An off-centre donor in a flat parabolic dot

The confinement has ω_x = 0.5 and ω_y = 0.5. In effective atomic units and without spin, H = ½p² + 0.125(x − 3)² + 0.125y² − 1/r. Enclose E, the lowest level with even parity under y → −y, in the 2D continuum.

Bounds, including intermediate ones, are rounded outwards (lower ones down, upper ones up), and each ε up to which W ≥ 0 is proved is rounded down. Gaps and percentages come from the printed numbers.

Expanded, H = H₀ − 1/r with H₀ = ½p² + 0.125r² − 0.75x + 1.125. Its normal modes have Ω = 0.5 along x; Ω = 0.5 along y. So its spectrum in the sector starts at E₀ = 0.5.

Dropping the harmonic terms leaves the Coulomb level n = 1/2, so E ≥ −2. Giving 0.49p² to the attraction puts its level n = 1/2 at −2/0.98. Then H₀ − 0.49p² starts at 0.5·√0.02 ≥ 0.070. Together, E ≥ −1.971. From above, the trial function e^(−λr) with n, abs(m) = 1/2, 0 has ⟨H⟩ = 0.5λ² − 2λ + 1.125 + 0.1875/λ², and λ = 2 gives E ≤ −0.828.

To prove E ≥ ε, show that H − ε has no negative eigenvalue. For a share t of the kinetic energy, write H − ε = [t(p² + λ²)/2 − 1/r] + W. The bracket is diagonal in the Sturmians, which are Coulomb functions with the common exponent λ and ⟨1/r⟩ = 1. Its entries are tλn − 1, with n = radial nodes + |m| + ½, so only the first few are negative. If W ≥ 0, then W ≥ WP(PWP)⁻¹PW for any projector P (Aronszajn), and with P on a few Sturmians that leaves a finite matrix. For one function φ, with w = ⟨s, Wφ⟩ on each Sturmian s, the determinant changes sign, so that one negative eigenvalue is lifted, if ⟨φ, Wφ⟩ + Σw²/(tλn − 1) < 0. Sturmians left out of a table have w = 0.

Take t = 0.52, λ = 2.2 and ε = −0.929. Then H₀ − 0.26p² starts at 0.5·√0.48 ≥ 0.34641. That is at least ε + tλ²/2 = 0.3294, so W ≥ 0. For the single Sturmian φ with n, abs(m) = 1/2, 0,
  Wφ = [0.528/r − 0.366 + 0.125r² − 0.75x]φ.
The table has each operator's element between s and φ at λ = 1. By scaling, w is their sum with the weights −0.366/2.2 ≈ −0.16636, 0.125/2.2³ ≈ 0.011739 and −0.75/2.2² ≈ −0.15496, plus 0.528 for s = φ.
s (n, abs(m)) | overlap | r² | x | w | tλn − 1 | w²/(tλn − 1)
1/2, 0 | 1/2 | 3/4 | 0 | 0.4536 | −0.428 | −0.4807
3/2, 0 | −1/2 | −9/4 | 0 | 0.05677 | 0.716 | 0.0045
3/2, 1 | 0 | 0 | 3/4 | −0.1162 | 0.716 | 0.01886
5/2, 0 | 0 | 9/4 | 0 | 0.02641 | 1.86 | 3.7e-4
5/2, 1 | 0 | 0 | −√3/4 | 0.06710 | 1.86 | 0.0024
7/2, 0 | 0 | −3/4 | 0 | −0.008804 | 3.004 | 2.6e-5
The last column and ⟨φ, Wφ⟩ = 0.4536 add up to −9.4e-4 < 0. That lifts the bracket's only negative entry, so E ≥ −0.929.

A mixture φ = Σ c·s does better, at t = 0.59, λ = 2 and ε = −0.88. Then H₀ − 0.295p² starts at 0.5·√0.41 ≥ 0.32015. That covers ε + tλ²/2 = 0.3. With ⟨X⟩ for ⟨s, Xφ⟩ at λ = 2,
  w = ⟨s, Wφ⟩ = 0.82·n·c + 0.005⟨1⟩ + 0.125⟨r²⟩ − 0.75⟨x⟩.
s (n, abs(m)) | c | ⟨1⟩ | ⟨r²⟩ | ⟨x⟩ | w | tλn − 1 | w²/(tλn − 1)
1/2, 0 | 15 | 3.750 | 1.406 | 0.1875 | 6.204 | −0.41 | −93.88
3/2, 0 | 0 | −3.750 | −4.219 | −0.5625 | −0.1243 | 0.77 | 0.020
3/2, 1 | 1 | 0.75000 | 0.93750 | 2.8125 | −0.7584 | 0.77 | 0.75
5/2, 0 | 0 | 0 | 4.219 | 0.5625 | 0.1055 | 1.95 | 0.0057
5/2, 1 | 0 | −0.4330 | −1.624 | −1.624 | 1.013 | 1.95 | 0.53
5/2, 2 | 0 | 0 | 0 | 0.5413 | −0.4060 | 1.95 | 0.085
7/2, 0 | 0 | 0 | −1.4063 | −0.18750 | −0.03516 | 3.13 | 3.9e-4
7/2, 1 | 0 | 0 | 1.148 | 0 | 0.1435 | 3.13 | 0.0066
7/2, 2 | 0 | 0 | 0 | −0.2421 | 0.1816 | 3.13 | 0.011
9/2, 1 | 0 | 0 | −0.2965 | 0 | −0.03706 | 4.31 | 3.2e-4
Here Σ cw = 92.30 and the last column sums to −92.47. Their total is negative, so E ≥ −0.88.

Now P takes all Sturmians with n ≤ N. The upper bound is Rayleigh–Ritz's in the same shells, with its own λ, and both are checked in interval arithmetic.
N | functions | λ | t | lower | upper | gap/binding | seconds, given λ
1/2 | 1 | 2.1 | 0.56 | −0.926 | −0.828 | 0.071 | 0.01
3/2 | 3 | 1.8 | 0.7 | −0.8735 | −0.8679 | 0.0041 | 0.01
5/2 | 6 | 2.3 | 0.46 | −0.87202 | −0.87102 | 7.3e-4 | 0.01
9/2 | 15 | 2 | 0.59 | −0.8715610 | −0.8715487 | 9.0e-6 | 0.01
13/2 | 28 | 2 | 0.59 | −0.87155507 | −0.87155480 | 2.0e-7 | 0.01
The binding energy obeys 1.37155480 ≤ E₀ − E ≤ 1.37155507, and relative gaps use its lower end. The earlier lower bounds fall short of the best upper one by 82% (free atom), 80% (shared kinetic energy), 4.2% (one-function projection) and 0.62% (mixture). For a host like InP (mass 0.08, permittivity 12.5) the energy unit is 13.9 meV, so this level lies about 19.1 meV below E₀.

Perturbation theory from −2 adds 75/64 at first order, and −0.002426 (|m| = 0) and −0.04614 (|m| = 1) at second order. Its total, −0.87669, is below the best lower bound by 0.37% of the binding energy.

At N = 5/2 and λ = 2.3, a small t leaves more Sturmians with tλn < 1, and a large t makes W ≥ 0 fail sooner:
t | 1/(tλ) | W ≥ 0 is proved up to ε = | lower
0.05 | 8.70 | 0.355 | none found
0.1 | 4.35 | 0.209 | none found
0.3 | 1.45 | −0.376 | −0.8734
0.46 | 0.945 | −0.850 | −0.87202
0.72 | 0.604 | −1.640 | −1.641

The best Ritz function's moments (uncertified), with the first trial's in brackets, are ⟨1/r⟩ ≈ 3.93 (4.00), ⟨x²⟩ ≈ 0.232 (0.188), ⟨y²⟩ ≈ 0.187 (0.188) and ⟨x⟩ ≈ 0.123 (0). The weights of abs(m) = 0, 1 and 2 are 0.9800, 0.0193 and 6.4e-4.

Other levels, bounded the same way:
sector | level | lower | upper | level − E ≥ | ≤
odd in y | 1 | 0.6618 | 0.6619 | 1.5333 | 1.5335

The sector's lowest level of H + gx is concave in g, and its slope is the mean ⟨x⟩. So the chords between lower bounds at ±g and E ≤ −0.87155480 enclose that mean.
g | lower at g | lower at −g | mean ≥ | ≤
0.2 | −0.85142136 | −0.90284830 | 0.100 | 0.157
0.02 | −0.86914837 | −0.87406397 | 0.1203 | 0.1255
0.002 | −0.87130989 | −0.87180126 | 0.12245 | 0.12323